Ising model on the triangular lattice, with J₁, J₃, J₄, J₅ and h

The infinite triangular lattice consists of the integer points (x, y), with metric R² = x² + xy + y². Each site has a spin σ = ±1, and H = Σ J σᵢσⱼ − Σ h σᵢ, counting each pair once, with couplings labelled by symmetry class.

class | R² | example | pairs per site
1 | 1 | (0,0) to (1,0) | 3
3 | 4 | (0,0) to (2,0) | 3
4 | 7 | (0,0) to (2,1) | 6
5 | 9 | (0,0) to (3,0) | 3

Bound the ground-state energy per site, E₀, for (J₁, J₃, J₄, J₅, h) = (−4, 1, 2, −1, 1), (6, 1, −1, 1, 34), (3, 1, −1, 1, 20) and (−5, 2, 2, −1, 7).

With spatial averages M = ⟨σ⟩ and C = ⟨σᵢσⱼ⟩, the energy per site is E = 3J₁C₁ + 3J₃C₃ + 6J₄C₄ + 3J₅C₅ − hM. An inequality that holds in every state of a small cluster can be averaged over all the cluster's symmetry images. That makes it a linear constraint on these moments in any configuration, periodic or not. Below, a, b, c, … are the values on a cluster's sites, in order, and brackets give the classes of their pairs. Each step adds a constraint that the last optimum violates, and minimizes E again. The steps were picked from a wider search, with the final certificate known.

For (−4, 1, 2, −1, 1), E = −M − 12C₁ + 3C₃ + 12C₄ − 3C₅. Term by term, E ≥ −31 at the moments (M, C₁, C₃, C₄, C₅) = (1, 1, −1, −1, 1).
On the pair a (0,0), b (2,1) [in class 4], L₁ = ⟨(1−a)(1−b)⟩ = 1 − 2M + C₄ ≥ 0. It was −2 at the last optimum; now linear programming gives E ≥ −30 at (0, 1, −1, −1, 1).
On the equilateral triangle a (3,0), b (0,1), c (1,3) [all pairs in class 4], ⟨(a+b+c)²⟩ = 3 + 6C₄ ≥ 1, as the sum is odd, so L₂ = 1 + 3C₄ ≥ 0. It was −2; now E ≥ −67/3 at (1/3, 1, −1, −1/3, 1).
On (0,0), (1,0), (2,0) [ab, bc in class 1; ac in 3], (a−b+c)² ≥ 1 gives L₃ = 1 − 2C₁ + C₃ ≥ 0. It was −2; now E ≥ −49/3 at (1/3, 1, 1, −1/3, 1).
On (0,0), (3,0), (0,1) [ac in 1; bc in 4; ab in 5], (b+c−a)² ≥ 1 gives L₄ = 1 − C₁ + C₄ − C₅ ≥ 0. It was −4/3; now E ≥ −37/3 at (1/3, 1, 1, −1/3, −1/3).
On (0,0), (0,1), (2,1) [ab in 1; bc in 3; ac in 4], (a−b+c)² ≥ 1 gives L₅ = 1 − C₁ − C₃ + C₄ ≥ 0. It was −4/3; now E ≥ −11 at (1/3, 5/9, 1/9, −1/3, 1/9).
On a (1,−1), b (0,0), c (3,0), d (0,2) [ab in 1; bd in 3; ac, ad, cd in 4; bc in 5], ⟨(a−b+c+d−1)²⟩ = 5 − 4M − 2C₁ − 2C₃ + 6C₄ − 2C₅ ≥ 1, so L₆ = 2 − 2M − C₁ − C₃ + 3C₄ − C₅ ≥ 0. It was −4/9; now E ≥ −97/9 at (1/9, 5/9, 1/9, −1/3, 1/9).
On a (0,0), b (2,0), c (−1,1), d (2,1), e (0,3) [ac, bd in 1; ab, de in 3; ad, bc, be, ce in 4; ae, cd in 5], ⟨(b+c+e−a−d)²⟩ = 5 − 4C₁ − 4C₃ + 8C₄ − 4C₅ ≥ 1, so L₇ = 1 − C₁ − C₃ + 2C₄ − C₅ ≥ 0. It was −4/9; now E ≥ −31/3 at (1/3, 1/3, −1/3, −1/3, 1/3).
On a (0,−1), b (2,−1), c (−1,0), d (0,0), e (1,0), f (2,0), g (−1,1), k (1,1), add these lines, whose means follow the arrows:
  −(a + b + g + k) → −4M
  −(ac + bf + cd + cg + ef + fk) → −6C₁
  ab + ce + df + gk → 4C₃
  af + ak + bc + bg + ck + fg → 6C₄
  −2cf → −2C₅
  2(ag + bk) − (ae + bd + dk + eg) → 0, in a further class 2, with R² = 3
Over 2⁸ states the least sum is −6, so L₈ = 3 − 2M − 3C₁ + 2C₃ + 3C₄ − C₅ ≥ 0. It was −2/3; now E ≥ −10 at (0, 1/3, −1/3, −1/3, 1/3).
The certificate is E + 10 = 2L₂ + 4L₃ + (1/2)L₄ + 2L₇ + (1/2)L₈, in which no term is negative. From above, a search of periodic cells suggests σ = −1 only where y ≡ 0, 1 mod 4 (4-site cell). Per cell 4 of 12, 8 of 12, 16 of 24 and 4 of 12 pairs are antiparallel, which matches the optimum, so E₀ = −10.
Relative to the ordering energy (a uniformly random configuration’s energy minus this one’s), 10, the gap went 210%, 200%, 123%, 63%, 23%, 10%, 7.8%, 3.3%, 0, and dropping one constraint reopens it to 40% (L₂), 60% (L₃), 2.2% (L₄), 7.8% (L₇) or 3.3% (L₈). For general couplings the multipliers are (J₁ + 2J₃ + 4J₄ + J₅ − h)/2 on L₂, (3J₅ − 3J₁ − h)/2 on L₃, (3J₁ + 6J₃ − 9J₅ − 2h)/2 on L₄, (3J₅ + h − 3J₁ − 6J₃)/2 on L₇ and h/2 on L₈. Varying J₅ alone, the proof holds for −7/3 ≤ J₅ ≤ −8/9.

For (6, 1, −1, 1, 34), E = −34M + 18C₁ + 3C₃ − 6C₄ + 3C₅. With L₁ to L₈, E ≥ −64 at (1, −1, −1, 1, −1).
On (0,0), (1,0) [in class 1], L₉ = ⟨(1−a)(1−b)⟩ = 1 − 2M + C₁ ≥ 0. It was −2; now E ≥ −30 at (0, −1, −1, 1, −1).
On (0,0), (3,0), (0,3) [all pairs in class 5], (a+b+c)² ≥ 1 gives L₁₀ = 1 + 3C₅ ≥ 0. It was −2; now E ≥ −28 at (0, −1, −1, 1, −1/3).
On (0,0), (2,0), (0,2) [all pairs in class 3], (a+b+c)² ≥ 1 gives L₁₁ = 1 + 3C₃ ≥ 0. It was −2; now E ≥ −26 at (0, −1, −1/3, 1, −1/3).
On (0,0), (2,1), (1,2) [bc in 1; ab, ac in 4], (b+c−a)² ≥ 1 gives L₁₂ = 1 + C₁ − 2C₄ ≥ 0. It was −2; now E ≥ −68/3 at (2/3, 1/3, −1/3, 2/3, −1/3).
On (0,0), (3,0) [in class 5], L₁₃ = ⟨(1−a)(1−b)⟩ = 1 − 2M + C₅ ≥ 0. It was −2/3; now E ≥ −64/3 at (1/3, −1/3, −1/3, 1/3, −1/3).
On a (3,−1), b (0,0), c (1,0), d (2,0), e (3,0), f (0,1), g (0,2), k (0,3), add:
  −4(d + e + f + g + k) − 5(b + c) → −30M
  2(bc + bf + cf) + ad + ae + cd + de + fg + gk → 12C₁
  bd + bg + ce + dg + fk → 5C₃
  ck + dk + eg − ab − 2af → 0, in class 4
  be + bk + ek → 3C₅
  cg − ac → 0, in class 2
Over 2⁸ states the least sum is −14, so L₁₄ = 14 − 30M + 12C₁ + 5C₃ + 3C₅ ≥ 0. It was −8/3; now E ≥ −296/15 at (1/3, −1/3, 1/5, 1/3, −1/3).
On a (0,0), b (1,0), c (2,0), d (0,1), e (1,1), f (2,1), g (0,2), k (1,2), l (2,2), add:
  3(a + l) − 4(c + g) − 7(b + d + f + k) − 10e → −40M
  4(bd + be + de + ef + ek + fk) + bc + ce + cf + dg + eg + gk → 30C₁
  bk + cg + df → 3C₃
  −3(af + ak + bl + dl) → −12C₄
  bf + bg + cd + ck + dk + fg − 3(ae + el) → 0, in class 2
Over 2⁹ states the least sum is −23, so L₁₅ = 23 − 40M + 30C₁ + 3C₃ − 12C₄ ≥ 0. It was −56/15; now E ≥ −94/5 at (4/5, 3/5, 1/5, 4/5, 3/5).
On (0,0), (2,0) [in class 3], L₁₆ = ⟨(1−a)(1−b)⟩ = 1 − 2M + C₃ ≥ 0. It was −2/5; now E ≥ −92/5 at (3/5, 1/5, 1/5, 7/15, 1/5).
The certificate is E + 92/5 = (9/5)L₉ + (27/10)L₁₃ + (1/10)L₁₄ + (1/2)L₁₅ + L₁₆. Take σ = −1 only where x − y ≡ 0 mod 5 (5-site cell). Per cell 6 of 15, 6 of 15, 8 of 30 and 6 of 15 pairs are antiparallel, which matches the optimum, so E₀ = −92/5.
Relative to the ordering energy, 92/5, the gap went 248%, 63%, 52%, 41%, 23%, 16%, 7.2%, 2.2%, 0, and dropping one constraint reopens it to 1.1% (L₉), 8.7% (L₁₃), 1.4% (L₁₄), 7.2% (L₁₅) or 2.2% (L₁₆). The simpler choice of σ = +1 everywhere has moments (1, 1, 1, 1, 1), so the certificate's nonzero terms are L₁₄ = 4 and L₁₅ = 4, and it lies (1/10)·4 + (1/2)·4 = 12/5 above the lower bound.

For (3, 1, −1, 1, 20), E = −20M + 9C₁ + 3C₃ − 6C₄ + 3C₅. With L₁ to L₁₆, E ≥ −37/3 at (1/3, −1/9, −1/3, 4/9, −1/3).
On the straight row a (−1,0), b (0,0), c (1,0), d (2,0) [ab, bc, cd in 1; ac, bd in 3; ad in 5], ⟨(a+b+c+d−1)²⟩ = 5 − 8M + 6C₁ + 4C₃ + 2C₅ ≥ 1, so L₁₇ = 2 − 4M + 3C₁ + 2C₃ + C₅ ≥ 0. It was −2/3; now E ≥ −307/25 at (11/25, 1/25, −3/25, 13/25, −3/25).
On a cluster of 10 sites, optimized weights (not listed), checked on all 2¹⁰ states, give L₁₈ = 11 − 19M + 14C₁ + 2C₃ − 6C₄ ≥ 0. It was −4/25; now E ≥ −817/67 at (29/67, 3/67, −9/67, 35/67, −9/67).
On a (2,−2), b (0,0), c (1,0), d (2,0), e (0,1), f (1,1), g (−2,2), k (0,2), l (2,2), add:
  −(a + g + l) − 2(c + e + f) − 5(b + d + k) → −24M
  bc + be + cd + ce + cf + df + ef + ek + fk → 9C₁
  3(bd + bk + dk) + 2(ab + ad + bg + dl + gk + kl) → 21C₃
  −2(ae + af + cg + cl + el + fg) → −12C₄
  ac + eg + fl − (bf + ck + de) → 0, in class 2
Over 2⁹ states the least sum is −18, so L₁₉ = 6 − 8M + 3C₁ + 7C₃ − 4C₄ ≥ 0. It was −24/67; now E ≥ −329/27 at (13/27, 1/9, −1/27, 5/9, −1/27).
The certificate is E + 329/27 = (107/81)L₁₂ + 3L₁₃ + (47/27)L₁₆ + (44/81)L₁₈ + (2/81)L₁₉. Take σ = −1 only at (2,−1), (−1,0), (0,0), (4,0), (1,1), (1,2), (0,4), with periods (3,3), (−3,6) (27-site 3√3×3√3 cell). Per cell 36 of 81, 42 of 81, 36 of 162 and 42 of 81 pairs are antiparallel, which matches the optimum, so E₀ = −329/27.
Relative to the ordering energy, 329/27, the gap went 1.2%, 0.78%, 0.073%, 0, and dropping one constraint reopens it to 6.1% (L₁₂), 23% (L₁₃), 5.2% (L₁₆), 0.60% (L₁₈) or 0.073% (L₁₉). As C₅ = −1/27 − (38/81)L₁₂ + L₁₃ − (50/27)L₁₆ − (2/81)L₁₈ + (22/81)L₁₉, any configuration within ε of E₀ has −1/27 − (50/47)ε ≤ C₅ ≤ −1/27 + 11ε.

For (−5, 2, 2, −1, 7), E = −7M − 15C₁ + 6C₃ + 12C₄ − 3C₅. With L₁ to L₁₉, E ≥ −40/3 at (1/3, 1/2, 0, −1/3, −1/6).
On (0,−3), (−3,0), (1,1) [ab in 5; ac, bc in a further class 10, with R² = 21], (a+b−c)² ≥ 1 gives 1 + C₅ − 2C₁₀ ≥ 0. On the rhombus a (1,−1), b (3,0), c (−2,1), d (0,2) [ab, ac, ad, bd, cd in 4; bc in 10], ⟨(a+b+c+d−1)²⟩ = 5 − 8M + 10C₄ + 2C₁₀ ≥ 1, so 2 − 4M + 5C₄ + C₁₀ ≥ 0. Adding these two with weights 1 and 2 cancels C₁₀ and leaves L₂₀ = 5 − 8M + 10C₄ + C₅ ≥ 0. It was −7/6; now E ≥ −415/32 at (13/32, 1/2, 0, −3/16, 1/8).
On the sites of L₈, add:
  −(a + b + g + k) → −4M
  −(cd + ef) − 2(ac + bf + cg + fk) → −10C₁
  ce + df → 2C₃
  2(af + bc + ck + fg) → 8C₄
  −4cf → −4C₅
  2(ag + bk) − (ae + bd + dk + eg) → 0, in class 2
Over 2⁸ states the least sum is −8, so L₂₁ = 4 − 2M − 5C₁ + C₃ + 4C₄ − 2C₅ ≥ 0. It was −5/16; now E ≥ −305/24 at (5/24, 5/12, −1/6, −1/3, 0).
On a cluster of 13 sites, optimized weights (not listed), checked on all 2¹³ states, give L₂₂ = 57 − 32M − 66C₁ + 29C₃ + 56C₄ − 12C₅ ≥ 0. It was −2/3; now E ≥ −265/21 at (1/3, 3/7, −1/7, −5/21, 1/21).
The certificate is E + 265/21 = (383/336)L₃ + (1/7)L₈ + (11/84)L₂₀ + (29/42)L₂₁ + (15/112)L₂₂. Take σ = −1 only where 4x − y ≡ 0, 1, 2, 5, 6, 17, 18 mod 21 (21-site √21×√21 cell). Per cell 18 of 63, 36 of 63, 78 of 126 and 30 of 63 pairs are antiparallel, which matches the optimum, so E₀ = −265/21.
Relative to the ordering energy, 265/21, the gap went 5.7%, 2.8%, 0.71%, 0, and dropping one constraint reopens it to 3.7% (L₃), 0.084% (L₈), 0.52% (L₂₀), 1.5% (L₂₁) or 0.71% (L₂₂). The simpler choice of σ = −1 only where y ≡ 0, 1 mod 5 (5-site cell) has moments (1/5, 7/15, −1/15, −1/3, −1/15), so the certificate's nonzero term is L₈ = 2/15, and it lies (1/7)·(2/15) = 2/105 above the lower bound.

The searches whose results were kept took 4 s.